3-state Potts model on the triangular lattice, with J₁, J₂ and J₃

The infinite triangular lattice consists of the integer points (x, y), with metric R² = x² + xy + y². Each site has one of 3 colours s, and H = Σ J δ(sᵢ, sⱼ), counting each pair once, with couplings labelled by symmetry class.

class | R² | example | pairs per site
1 | 1 | (0,0) to (1,0) | 3
2 | 3 | (0,0) to (1,1) | 3
3 | 4 | (0,0) to (2,0) | 3

Bound the ground-state energy per site, E₀, for (J₁, J₂, J₃) = (−5, 4, −1), (6, 3, 1), (2, 1, −1), (2, 1, 2) and (4, 3, 2).

With spatial averages P = ⟨δ(sᵢ, sⱼ)⟩, the energy per site is E = 3J₁P₁ + 3J₂P₂ + 3J₃P₃. An inequality that holds in every state of a small cluster can be averaged over all the cluster's symmetry images. That makes it a linear constraint on these moments in any configuration, periodic or not. Below, a, b, c, … are the values on a cluster's sites, in order, and brackets give the classes of their pairs. Each step adds a constraint that the last optimum violates, and minimizes E again. The steps were picked from a wider search, with the final certificate known.

For (−5, 4, −1), E = −15P₁ + 12P₂ − 3P₃. Term by term, E ≥ −18 at the moments (P₁, P₂, P₃) = (1, 0, 1).
On the triangle a (0,0), b (1,0), c (1,1) [ab, bc in class 1; ac in 2], weights 1, −1, 1 give ⟨Σ N²⟩ = 3 − 4P₁ + 2P₂ ≥ 1, or L₁ = 1 − 2P₁ + P₂ ≥ 0. Here N is the total weight of the sites of one colour, and 3 integers with a given sum have the least Σ N² when as equal as possible. It was −1 at the last optimum; now linear programming gives E ≥ −21/2 at (1/2, 0, 1).
On the right triangle a (0,0), b (2,0), c (0,1) [ac in 1; bc in 2; ab in 3], weights −1, 1, 1 give ⟨Σ N²⟩ = 3 − 2P₁ + 2P₂ − 2P₃ ≥ 1, or L₂ = 1 − P₁ + P₂ − P₃ ≥ 0. It was −1/2; now E ≥ −9 at (1/2, 0, 1/2).
On the centred triangle a (1,−1), b (−1,0), c (0,0), d (0,1) [ac, bc, cd in 1; ab, ad, bd in 2], weights 1, 1, −1, 1 give ⟨Σ N²⟩ = 4 − 6P₁ + 6P₂ ≥ 1+1, or L₃ = 1 − 3P₁ + 3P₂ ≥ 0. It was −1/2; now E ≥ −8 at (2/3, 1/3, 2/3).
On a (1,−1), b (0,0), c (2,0), d (0,1), e (1,1) [ab, bd, ce, de in 1; ac, ad, be, cd in 2; ae, bc in 3], weights 1, −1, 1, 1, −1 give ⟨Σ N²⟩ = 5 − 8P₁ + 8P₂ − 4P₃ ≥ 1, or L₄ = 1 − 2P₁ + 2P₂ − P₃ ≥ 0. It was −1/3; now E ≥ −7 at (2/3, 1/3, 1/3).
The certificate is E + 7 = 3L₁ + L₃ + 3L₄, in which no term is negative. From above, a search of periodic cells suggests colour 1 where y ≡ 0, 1 mod 4; otherwise colour 2 (4-site cell). Per cell 8 of 12, 4 of 12 and 4 of 12 pairs are alike, which matches the optimum, so E₀ = −7.
Relative to the ordering energy (a uniformly random configuration’s energy minus this one’s), −2 + 7 = 5, the gap went 220%, 70%, 40%, 20%, 0, and dropping one constraint reopens it to 20% (L₁), 10% (L₃) or 20% (L₄). For general couplings the multipliers are −3J₁ − 3J₂ on L₁, J₁ + 2J₂ + 2J₃ on L₃ and −3J₃ on L₄. Varying J₃ alone, the proof holds for −3/2 ≤ J₃ ≤ 0. Below −3/2 the structure is beaten by colour 1 everywhere, with moments (1, 1, 1).

For (6, 3, 1), E = 18P₁ + 9P₂ + 3P₃. With L₁ to L₄, E ≥ 0 at (0, 0, 0).
On the rhombus a (0,0), b (1,0), c (0,1), d (1,1) [ab, ac, bc, bd, cd in 1; ad in 2], unit weights give ⟨Σ N²⟩ = 4 + 10P₁ + 2P₂ ≥ 4+1+1, or L₅ = −1 + 5P₁ + P₂ ≥ 0. It was −1; now E ≥ 18/5 at (1/5, 0, 0).
On the sites of L₃, unit weights give ⟨Σ N²⟩ = 4 + 6P₁ + 6P₂ ≥ 4+1+1, or L₆ = −1 + 3P₁ + 3P₂ ≥ 0. It was −2/5; now E ≥ 9/2 at (1/6, 1/6, 0).
On a (0,0), b (1,0), c (2,0), d (0,2) [ab, bc in 1; bd in 2; ac, ad, cd in 3], unit weights give ⟨Σ N²⟩ = 4 + 4P₁ + 2P₂ + 6P₃ ≥ 4+1+1, or L₇ = −1 + 2P₁ + P₂ + 3P₃ ≥ 0. It was −1/2; now E ≥ 5 at (1/6, 1/6, 1/6).
On a (1,−1), b (0,0), c (1,0), d (2,0), e (0,1) [ab, ac, bc, be, cd, ce in 1; ad, ae, de in 2; bd in 3], unit weights give ⟨Σ N²⟩ = 5 + 12P₁ + 6P₂ + 2P₃ ≥ 4+4+1, or L₈ = −2 + 6P₁ + 3P₂ + P₃ ≥ 0. It was −1/3; now E ≥ 6 at (1/8, 3/8, 1/8).
On the centred hexagon a (1,0), b (2,0), c (0,1), d (1,1), e (2,1), f (0,2), g (1,2) [ab, ac, ad, bd, be, cd, cf, de, df, dg, eg, fg in 1; ae, af, bc, bg, cg, ef in 2; ag, bf, ce in 3], unit weights give ⟨Σ N²⟩ = 7 + 24P₁ + 12P₂ + 6P₃ ≥ 9+4+4, or L₉ = −5 + 12P₁ + 6P₂ + 3P₃ ≥ 0. It was −7/8; now E ≥ 13/2 at (1/6, 1/6, 2/3).
The certificate is E − 13/2 = (3/4)L₅ + (3/4)L₆ + L₉. Take colour 1 where 5x − y ≡ 0, 1, 3, 10 mod 12; colour 2 for 2, 4, 5, 7; otherwise colour 3 (12-site cell). Per cell 6 of 36, 6 of 36 and 24 of 36 pairs are alike, which matches the optimum, so E₀ = 13/2.
Relative to the ordering energy, 10 − 13/2 = 7/2, the gap went 186%, 83%, 57%, 43%, 14%, 0, and dropping one constraint reopens it to 14% (L₅), 4.8% (L₆) or 14% (L₉). The simpler choice of colour 1 where 2x − y ≡ 0, 1 mod 6; colour 2 for 3, 5; otherwise colour 3 (6-site cell) has moments (1/6, 2/9, 5/9), so the certificate's nonzero terms are L₅ = 1/18 and L₆ = 1/6, and it lies (3/4)·(1/18) + (3/4)·(1/6) = 1/6 above the lower bound.

For (2, 1, −1), E = 6P₁ + 3P₂ − 3P₃. With L₁ to L₉, E ≥ −3/2 at (1/6, 1/6, 1).
The certificate is E + 3/2 = (3/4)L₄ + (3/2)L₅ + (9/4)(1 − P₃). Take colour 1 at (0,0); colour 2 at (0,1); otherwise colour 3, with periods (2,0), (0,2) (4-site 2×2 cell). Per cell 2 of 12, 2 of 12 and 12 of 12 pairs are alike, which matches the optimum, so E₀ = −3/2.
Relative to the ordering energy, 2 + 3/2 = 7/2, dropping one constraint reopens the gap to 14% (L₅). Dropping just L₄ costs nothing. For general couplings the multipliers are (5J₂ − J₁)/4 on L₄, (J₁ + J₂)/2 on L₅ and (J₁ − 5J₂ − 12J₃)/4 on (1 − P₃). Varying J₃ alone, the proof holds for J₃ ≤ −1/4.

For (2, 1, 2), E = 6P₁ + 3P₂ + 6P₃. With L₁ to L₉, E ≥ 14/5 at (1/15, 2/3, 1/15).
On a (0,0), b (1,0), c (2,0), d (3,0), e (0,1), f (1,1), g (2,1), k (−1,2), l (0,2), m (1,2), o (2,2), with [ab] for δ(a, b), add these lines, whose means follow the arrows:
  13([bf] + [cf] + [fl] + [fm]) + 6([bc] + [lm]) + 4([ab] + [cd] + [kl] + [mo]) + 2([ae] + [be] + [cg] + [dg] + [ef] + [ek] + [el] + [fg] + [gm] + [go]) → 100P₁
  6([af] + [bl] + [cm] + [df] + [fk] + [fo]) + 2([ak] + [bg] + [ce] + [do] + [em] + [gl]) → 48P₂
  13([bm] + [cl]) + 10([ac] + [al] + [bd] + [bk] + [co] + [dm] + [km] + [lo]) + 2[eg] → 108P₃
  [am] + [bo] + [ck] + [dl] − ([ag] + [de] + [eo] + [gk]) → 0, in a further class 4, with R² = 7
Over 3¹¹ states the least sum is 48, so L₁₀ = −12 + 25P₁ + 12P₂ + 27P₃ ≥ 0. It was −8/15; now E ≥ 356/125 at (47/125, 16/375, 29/375).
On a (0,−1), b (1,−1), c (2,−1), d (−1,0), e (0,0), f (1,0), g (2,0), k (−1,1), l (0,1), m (1,1), o (−1,2), p (0,2), add:
  9([ef] + [el] + [fl]) + 6([be] + [bf] + [ek] + [fm] + [kl] + [lm]) + 4([ae] + [cf] + [de] + [fg] + [lo] + [lp]) + 3([ab] + [ad] + [bc] + [cg] + [dk] + [gm] + [ko] + [mp] + [op]) → 114P₁
  6([bl] + [em] + [fk]) + 4([af] + [ce] + [dl] + [eo] + [fp] + [gl]) + 3([ak] + [bd] + [bg] + [cm] + [kp] + [mo]) → 60P₂
  6([bk] + [bm] + [km]) + 4([ac] + [al] + [cl] + [df] + [do] + [eg] + [ep] + [fo] + [gp]) → 54P₃
Over 3¹² states the least sum is 51, so L₁₁ = −17 + 38P₁ + 20P₂ + 18P₃ ≥ 0. It was −7/15; now E ≥ 2573/900 at (39/100, 17/300, 157/2700).
On a (2,−1), b (0,0), c (1,0), d (2,0), e (3,0), f (0,1), g (2,1), k (−1,2), l (0,2), m (1,2), o (2,2), p (0,3), add:
  [ac] + [ad] + [bc] + [bf] + [cd] + [cf] + [de] + [dg] + [eg] + [fk] + [fl] + [gm] + [go] + [kl] + [lm] + [lp] + [mo] + [mp] → 18P₁
  [ab] + [ae] + [bk] + [cg] + [cl] + [df] + [dm] + [eo] + [fm] + [gl] + [kp] + [op] → 12P₂
  [af] + [ag] + [bd] + [bl] + [ce] + [ck] + [cm] + [dl] + [do] + [em] + [fg] + [fp] + [gp] + [km] + [lo] → 15P₃
Over 3¹² states the least sum is 9, so L₁₂ = −3 + 6P₁ + 4P₂ + 5P₃ ≥ 0. It was −77/540; now E ≥ 333/116 at (9/29, 23/116, 2/29).
The certificate is E − 333/116 = (57/290)L₁₀ + (9/580)L₁₁ + (12/145)L₁₂. Take colour 1 where x − y ≡ 0 mod 3; colour 2 for 2; otherwise colour 3 (3-site √3×√3 cell). Per cell 0 of 9, 9 of 9 and 0 of 9 pairs are alike, and the moments are (0, 1, 0), so 333/116 ≤ E₀ ≤ 3. The gap, (9/580)·3 + (12/145)·1 = 15/116, comes from L₁₁ = 3 and L₁₂ = 1. The search did not close it.
Relative to the ordering energy, 5 − 3 = 2, the gap went 10%, 7.6%, 7.1%, 6.5%, and dropping one constraint widens it to 10% (L₁₀), 6.7% (L₁₁) or 7.1% (L₁₂). The simpler choice of colour 1 everywhere has moments (1, 1, 1), so the certificate's nonzero terms are L₁₀ = 52, L₁₁ = 59 and L₁₂ = 12, and it lies (57/290)·52 + (9/580)·59 + (12/145)·12 = 1407/116 above the lower bound.

For (4, 3, 2), E = 12P₁ + 9P₂ + 6P₃. With L₁ to L₁₂, E ≥ 11/2 at (11/30, 1/30, 2/15).
On a (2,−1), b (0,0), c (1,0), d (2,0), e (0,1), f (1,1), g (2,1), k (0,2), l (1,2), add:
  [ac] + [ad] + [bc] + [be] + [cd] + [ce] + [cf] + [df] + [dg] + [ef] + [ek] + [fg] + [fk] − [fl] → 12P₁
  2([ab] + [af] + [bf]) + [cg] + [ck] + [de] + [gk] → 10P₂
  [ae] + [ag] + [bd] + [bk] + [dk] + [eg] → 6P₃
  [ak] + [bg] − ([al] + [bl]) → 0, in class 4
Over 3⁹ states the least sum is 6, so L₁₃ = −3 + 6P₁ + 5P₂ + 3P₃ ≥ 0. It was −7/30; now E ≥ 426/73 at (47/146, 12/73, 6/73).
On a cluster of 12 sites, optimized weights (not listed), checked on all 3¹² states, give L₁₄ = −52 + 111P₁ + 73P₂ + 51P₃ ≥ 0. It was −11/146; now E ≥ 508/87 at (85/261, 14/87, 7/87).
The certificate is E − 508/87 = (3/29)L₁₂ + (91/87)L₁₃ + (4/87)L₁₄. Take colour 1 where y ≡ 0 mod 3; colour 2 for 2; otherwise colour 3 (3-site cell). Per cell 3 of 9, 0 of 9 and 3 of 9 pairs are alike, and the moments are (1/3, 0, 1/3), so 508/87 ≤ E₀ ≤ 6. The gap, (3/29)·(2/3) + (4/87)·2 = 14/87, comes from L₁₂ = 2/3 and L₁₄ = 2. The search did not close it.
Relative to the ordering energy, 9 − 6 = 3, the gap went 17%, 5.5%, 5.4%, and dropping one constraint widens it to 5.5% (L₁₂), 9.1% (L₁₃) or 5.5% (L₁₄). The simpler choice of colour 1 everywhere has moments (1, 1, 1), so the certificate's nonzero terms are L₁₂ = 12, L₁₃ = 11 and L₁₄ = 183, and it lies (3/29)·12 + (91/87)·11 + (4/87)·183 = 1841/87 above the lower bound.

The searches whose results were kept took 2 s.